# Second-order perturbation theory made rigorous with dressed annihilators: one B–C σ bond and one C–H σ bond of the molecule CH₆BN (SMILES BCN) with its C–H7 bond stretched to 1.30 Å

The molecule CH₆BN (SMILES BCN), with its C–H7 bond stretched from 1.10 to 1.30 Å. Bond lengths in Å: B–C 1.57. We keep 4 electrons in 4 localized RHF/cc-pVDZ orbitals, and freeze the other 20. Filled in the mean field: 1 = σ(B–C), 2 = σ(C–H7). Empty: 3 = σ*(C–H7), 4 = σ*(B–C).

H = Σ h_pq E_pq + ½ Σ (pq|rs) (E_pq E_rs − δ_qr E_ps), where E_pq = a†_p↑ a_q↑ + a†_p↓ a_q↓. It is defined by these rounded integrals, in units of 5 millihartree, with h_pq = h_qp and (pq|rs) = (qp|rs) = (rs|pq). Any others are zero.
h11 = −422, h22 = −387, h33 = −271, h44 = −225, h12 = −27, h13 = −10, h14 = 41, h23 = −38, h24 = 8, h34 = 8
(11|11) = 136, (11|22) = 78, (11|33) = 83, (11|44) = 117, (22|22) = 122, (22|33) = 116, (22|44) = 74, (33|33) = 120, (33|44) = 79, (44|44) = 110
(12|12) = 4, (13|13) = 5, (14|14) = 26, (23|23) = 31, (24|24) = 3, (34|34) = 4
(11|12) = 2, (11|13) = 1, (11|14) = −11, (11|23) = 21, (11|24) = −4, (11|34) = −1, (22|12) = 5, (22|13) = 5, (22|14) = −17, (22|23) = −1, (22|24) = −2, (22|34) = −1, (33|12) = 4, (33|13) = 4, (33|14) = −20, (33|23) = 2, (33|24) = −1, (44|12) = 1, (44|14) = −7, (44|23) = 20, (44|24) = −3
(12|13) = 4, (12|14) = −2, (12|23) = 1, (12|24) = −2, (12|34) = −3, (13|14) = −1, (13|24) = −2, (13|34) = −4, (14|23) = −9, (14|24) = −1, (14|34) = −1, (23|24) = −1, (24|34) = 3

Proved bounds are rounded outwards, and the gaps between them come from the printed numbers. Means, estimates and other approximate numbers below are rounded one at a time, so a list of them can miss its exact total in the last digit, and one that shows as zero may just be small.

The aim is to bound the lowest energy E of 4 electrons from below. The plan, which follows Hastings, is to square operators that annihilate the ground state to first order in the repulsion. Write E12 for E_pq with p = 1 and q = 2, n1 = E11, T12 = E12 + E21, a1 = a_1↑ and |A|² = A†A.

## Normal order about the mean field

The mean-field determinant Φ = |2200⟩ has the energy −1056, which is worked out below. Let i and j run over its filled orbitals and a and b over its empty ones, and count holes and excited electrons by x1 = 2 − n1, x2 = 2 − n2, x3 = n3 and x4 = n4. Then
H = −1056 + F + V + V† + W,
where V = ½ Σ (ia|jb) E_ai E_bj excites two electrons:
V = 2.5 E31² − E31E41 − 2 E31E42 + 13 E41² − 9 E41E32 − E41E42 + 15.5 E32² − E32E42 + 1.5 E42²
W is the rest of the repulsion, written with operators X_pq (p ≤ q) that give zero on Φ: the de-excitations E_ia, the T_ij and T_ab, and δn_p, which is n_p less its value in Φ. It is Σ (pq|rs) X_pq† X_rs, with a factor ½ on each term in which neither X is a de-excitation. That leaves a one-electron operator F. It is the Fock operator, measured from Φ,
134 x1 + 113 x2 + 91 x3 + 128 x4 − 20 T12 − 2 T14 − T23 + 6 T34
less the self-repulsion that W gives to a single hole or excited electron, which is ½ Σ_k (ik|kj) or ½ Σ_c (ac|cb), summed over the orbitals on its own side:
F = 64 x1 + 50 x2 + 29 x3 + 71 x4 − 16.5 T12 − 2 T14 − T23 + 6 T34

## A trial state

H is small enough to diagonalize numerically, so we use the ground state and its energy to choose a short trial state, allowing up to seven configurations and 26 determinants in all. For an upper bound, mix these configurations, where |↑20↓⟩ means a†_1↑ a†_2↑ a†_2↓ a†_4↓ acting on the vacuum, and so on:
φ1 = |2200⟩
φ2 = |2020⟩
φ3 = |0202⟩
φ4 = |↑↑↓↓⟩ − 2|↑↓↑↓⟩ + |↑↓↓↑⟩ + |↓↑↑↓⟩ − 2|↓↑↓↑⟩ + |↓↓↑↑⟩
φ5 = |0022⟩
φ6 = |0220⟩
φ7 = |↑20↓⟩ − |↓20↑⟩
The determinant |2200⟩ has the energy −2·422 − 2·387 + 136 + 122 + 4·78 − 2·4 = −1056. By the Slater–Condon rules, the lower triangle of ⟨φi|H + 1056|φj⟩ is
φ1: 0
φ2: 31, 248
φ3: 26, 0, 354
φ4: −54, −36, −36, 3870
φ5: 0, 26, 31, −54, 602
φ6: 5, 4, 4, 18, 3, 384
φ7: −4, 0, 4, −12, 0, −8, 394
Take ψ = 100 φ1 − 12 φ2 − 7 φ3 + φ4 + φ5 − φ6 + φ7. Then ⟨ψ|H + 1056|ψ⟩ = −64844 and ⟨ψ|ψ⟩ = 10209, so E ≤ −1056 − 64844/10209 ≤ −1062.35.

For comparison, second-order perturbation theory lowers the energy by Σ (ia|jb)(2 (ia|jb) − (ib|ja))/(ε_a + ε_b − ε_i − ε_j). With the diagonal of the Fock matrix as ε, and one term for each set of orbitals, that is 25/450 + 2/487 + 268/466 + 676/524 + 2/503 + 961/408 + 2/445 + 9/482 ≈ 4.31. It is an estimate, and not a bound in either direction.

## Dropping the rest of the repulsion

W gives zero on Φ, so dropping it costs nothing at first order. But it has to be nonnegative, and the factor ½, or the rounding of the integrals, can spoil that. Here T12² has the coefficient 2, |E13|² has 5 and each of their cross terms 4, whose square is more than the product. Add a little of some |X|², and pay for that out of F, using |E_ia|² ≤ x_i + x_a, δn_p² ≤ 2 x_p, and T_pq² ≤ 2 x_p + 2 x_q for two filled or two empty orbitals. Where W has some to spare, it can give to F instead, because an integer q has q² ≥ ±q. We tune these amounts numerically for the best bound, together with the weights of the squares in the next section.

Since the δn add up to zero, δn4 can be eliminated, and an exact Cholesky factorization of the coefficients then shows that
W + 0.6 δn4² + 0.6 T12² + 5.5|E13|² + 3|E24|² + 1.1 T34² − 3.3 δn1² − 4 δn2² ≥ 0.
The terms after W are at most 3.4 x1 + 0.2 x2 + 7.7 x3 + 6.4 x4, which comes out of F.

## Dressing the annihilators

To first order the ground state is (1 − ½ Σ t_iajb E_ai E_bj) Φ, for some amplitudes t. To that order it is annihilated by a_a + θ_a and by a_i† + θ_i, where
θ_a = Σ t_iajb a_i E_bj (summed over i, j, b) and θ_i = −Σ t_iajb a_a† E_bj (summed over a, j, b).
Square each of these with a weight w_p, and add its partner w_p |θ_p†|², and the same for spin down. The squares contain w_p x_p, which comes out of F. Their cross terms add up to exactly V + V† if
t_iajb = (ia|jb)/(w_i + w_a + w_j + w_b).
What remains is the anticommutator w_p (θ†θ + θθ†), in which the partner has cancelled the terms with six fermion operators. To bound it, expand θ = Σ c_m m, where each m is a different product of three operators that create holes or excited electrons. Each m†m + mm† is at most 1. If m and m′ have no factor in common, m† anticommutes with m′. If they share one or two factors, their cross terms are at most ½ |c c′| or |c c′| times the number of holes and excited electrons in the spin orbitals that they don't share.

The constants add up to the second-order formula with w_a in place of ε_a and −w_i in place of ε_i, so the weights should be as large as F allows. Its coefficients of x, after paying for W, are (60.6, 49.8, 21.3, 64.6). There are as many holes as excited electrons, so a chemical potential can move any amount from one side to the other. Only the sums w_i + w_a matter, and the tightest limit is about w2 + w3 ≤ 71.1. It can be worth exceeding a limit, but then the leftover one-electron operator goes negative, and that is paid for below. To avoid that, some must also be kept back for the cross terms, and a term b T_pq between two filled or two empty orbitals needs the amounts kept back from them to have a product of about b² or more. We alternate between tuning and adjusting what is kept back for the cross terms, and stop after three adjustments. Tuning the weights numerically, together with the changes to W, gives
w1 = 20, w2 = 28, w3 = 20, w4 = 54
The second-order formula then gives 25/80 + 2/114 + 268/122 + 676/148 + 2/156 + 961/96 + 2/130 + 9/164 ≈ 17.19.
With Σ for the sum over the two spins, and rounding up,
θ1 = −(5/80) a3†E31 + (1/114) a3†E41 + (2/122) a3†E42 + (1/114) a4†E31 − (26/148) a4†E41 + (9/122) a4†E32 + (1/156) a4†E42
20 Σ (θ1†θ1 + θ1θ1†) ≤ 1.76 + 0.41 x1 + 0.52 x2 + 0.8 x3 + 0.73 x4
θ2 = (9/122) a3†E41 − (31/96) a3†E32 + (1/130) a3†E42 + (2/122) a4†E31 + (1/156) a4†E41 + (1/130) a4†E32 − (3/164) a4†E42
28 Σ (θ2†θ2 + θ2θ2†) ≤ 6.38 + 0.9 x1 + 0.75 x2 + 1.12 x3 + 1.21 x4
θ3 = (5/80) a1E31 − (1/114) a1E41 − (2/122) a1E42 − (9/122) a2E41 + (31/96) a2E32 − (1/130) a2E42
20 Σ (θ3†θ3 + θ3θ3†) ≤ 4.7 + 1.13 x1 + 1.06 x2 + 0.63 x3 + 0.76 x4
θ4 = −(1/114) a1E31 + (26/148) a1E41 − (9/122) a1E32 − (1/156) a1E42 − (2/122) a2E31 − (1/156) a2E41 − (1/130) a2E32 + (3/164) a2E42
54 Σ (θ4†θ4 + θ4θ4†) ≤ 4.37 + 1.34 x1 + 1.52 x2 + 1.26 x3 + 0.93 x4

Subtracting all this leaves the one-electron operator
36.82 x1 + 17.95 x2 − 2.51 x3 + 6.97 x4 − 16.5 T12 − 2 T14 − T23 + 6 T34
It is zero in Φ. Filling the lowest eigenvectors of its matrix, with their eigenvalues bounded in exact arithmetic, shows that it is never below −1.02. Hence
E ≥ −1056 − 1.76 − 6.38 − 4.7 − 4.37 − 1.02 = −1074.23

The lower bound is at most 11.88 below the upper bound. Evaluating each nonnegative part in ψ shows where that slack lies.

| part | slack |
| --- | --- |
| the squares of the dressed operators | 7.11 |
| their partners | 0.19 |
| the bounds on the anticommutators | 0.35 |
| the dropped W, and the bounds on the terms added to it | 2.33 |
| the leftover one-electron operator | 1.90 |

## Dressing the de-excitations too

The squares would vanish on the ground state, to first order, if their amplitudes were right. But moving the pair from 2 to 3 has t ≈ 0.32, against 0.12 in ψ, because its denominator is too small. The dropped W contains (ia|ia) |E_ia|², which repels the state in which both electrons have moved from i to a. So keep a part k |E_ia|² back from W, and dress it as well. Between the occupations (2, 0) and (0, 2) of i and a, |E_ia|² + t (E_ai² + E_ia²) + 2t² is at least the square 2 (t, 1)ᵀ(t, 1), and elsewhere it is nonnegative. That adds 2k to the denominator D = 2 w_i + 2 w_a of this one amplitude. If all of K = (ia|ia) could be kept, the gain would be K²/D − K²/(D + 2K).

| i → a | K | D | estimated gain |
| --- | --- | --- | --- |
| 1 → 3 | 5 | 80 | 0.03 |
| 1 → 4 | 26 | 148 | 1.19 |
| 2 → 3 | 31 | 96 | 3.93 |
| 2 → 4 | 3 | 164 | 0.00 |

But the more is kept, the more it costs to keep the rest of W nonnegative. In this step we consider only the de-excitations whose estimated gains are over 8% of the largest, and at most the first four of those. Try it for 1 → 4 and 2 → 3. Tuning everything again keeps little or nothing for 1 → 4, so leave that one out and tune once more. That gives k = 12 for 2 → 3.

Since the δn add up to zero, δn4 can be eliminated, and an exact Cholesky factorization of the coefficients then shows that
W − 12|E23|² + 4.7 δn4² + 0.5 T12² + 5.8|E13|² + 3.1|E24|² + T34² − 8.9 δn1² − 2.7 δn2² − 1.1 δn3² ≥ 0.
Apart from those kept back, the terms after W are at most −2.1 x1 + 1.4 x2 + 6.7 x3 + 14.5 x4, which comes out of F.

The weights from the same tuning are
w1 = 26, w2 = 23, w3 = 23, w4 = 50
for which the second-order formula gives 25/98 + 2/125 + 268/122 + 676/152 + 2/149 + 961/116 + 2/119 + 9/146 ≈ 15.29.
With the new denominators in the θ,
26 Σ (θ1†θ1 + θ1θ1†) ≤ 2.14 + 0.49 x1 + 0.64 x2 + 0.93 x3 + 0.84 x4
23 Σ (θ2†θ2 + θ2θ2†) ≤ 3.73 + 0.65 x1 + 0.53 x2 + 0.81 x3 + 0.89 x4
23 Σ (θ3†θ3 + θ3θ3†) ≤ 3.83 + 1.03 x1 + 0.95 x2 + 0.61 x3 + 0.75 x4
50 Σ (θ4†θ4 + θ4θ4†) ≤ 3.9 + 1.25 x1 + 1.42 x2 + 1.15 x3 + 0.84 x4
12 (|E23|² + (31/116)(E32² + E23²)) ≥ −1.72

Subtracting all this leaves the one-electron operator
36.68 x1 + 22.06 x2 − 4.2 x3 + 3.18 x4 − 16.5 T12 − 2 T14 − T23 + 6 T34
It is zero in Φ. Filling the lowest eigenvectors of its matrix, with their eigenvalues bounded in exact arithmetic, shows that it is never below −0.92. Hence
E ≥ −1056 − 2.14 − 3.73 − 3.83 − 3.9 − 1.72 − 0.92 = −1072.24

The lower bound is at most 9.89 below the upper bound. Evaluating each nonnegative part in ψ shows where that slack lies.

| part | slack |
| --- | --- |
| the squares of the dressed operators | 5.03 |
| their partners | 0.14 |
| the bounds on the anticommutators | 0.33 |
| the dressed E23 | 0.57 |
| the dropped W, and the bounds on the terms added to it | 2.00 |
| the leftover one-electron operator | 1.83 |
| rounding of the total and of the rows above | −0.01 |

## Result

So −1072.24 ≤ E ≤ −1062.35 is proved for this Hamiltonian. The window is 9.89 wide (about 49 millihartree), against the 6.35 by which the upper bound lies below the mean-field determinant. Diagonalizing in floating point gives E ≈ −1062.50, which isn't part of the proof.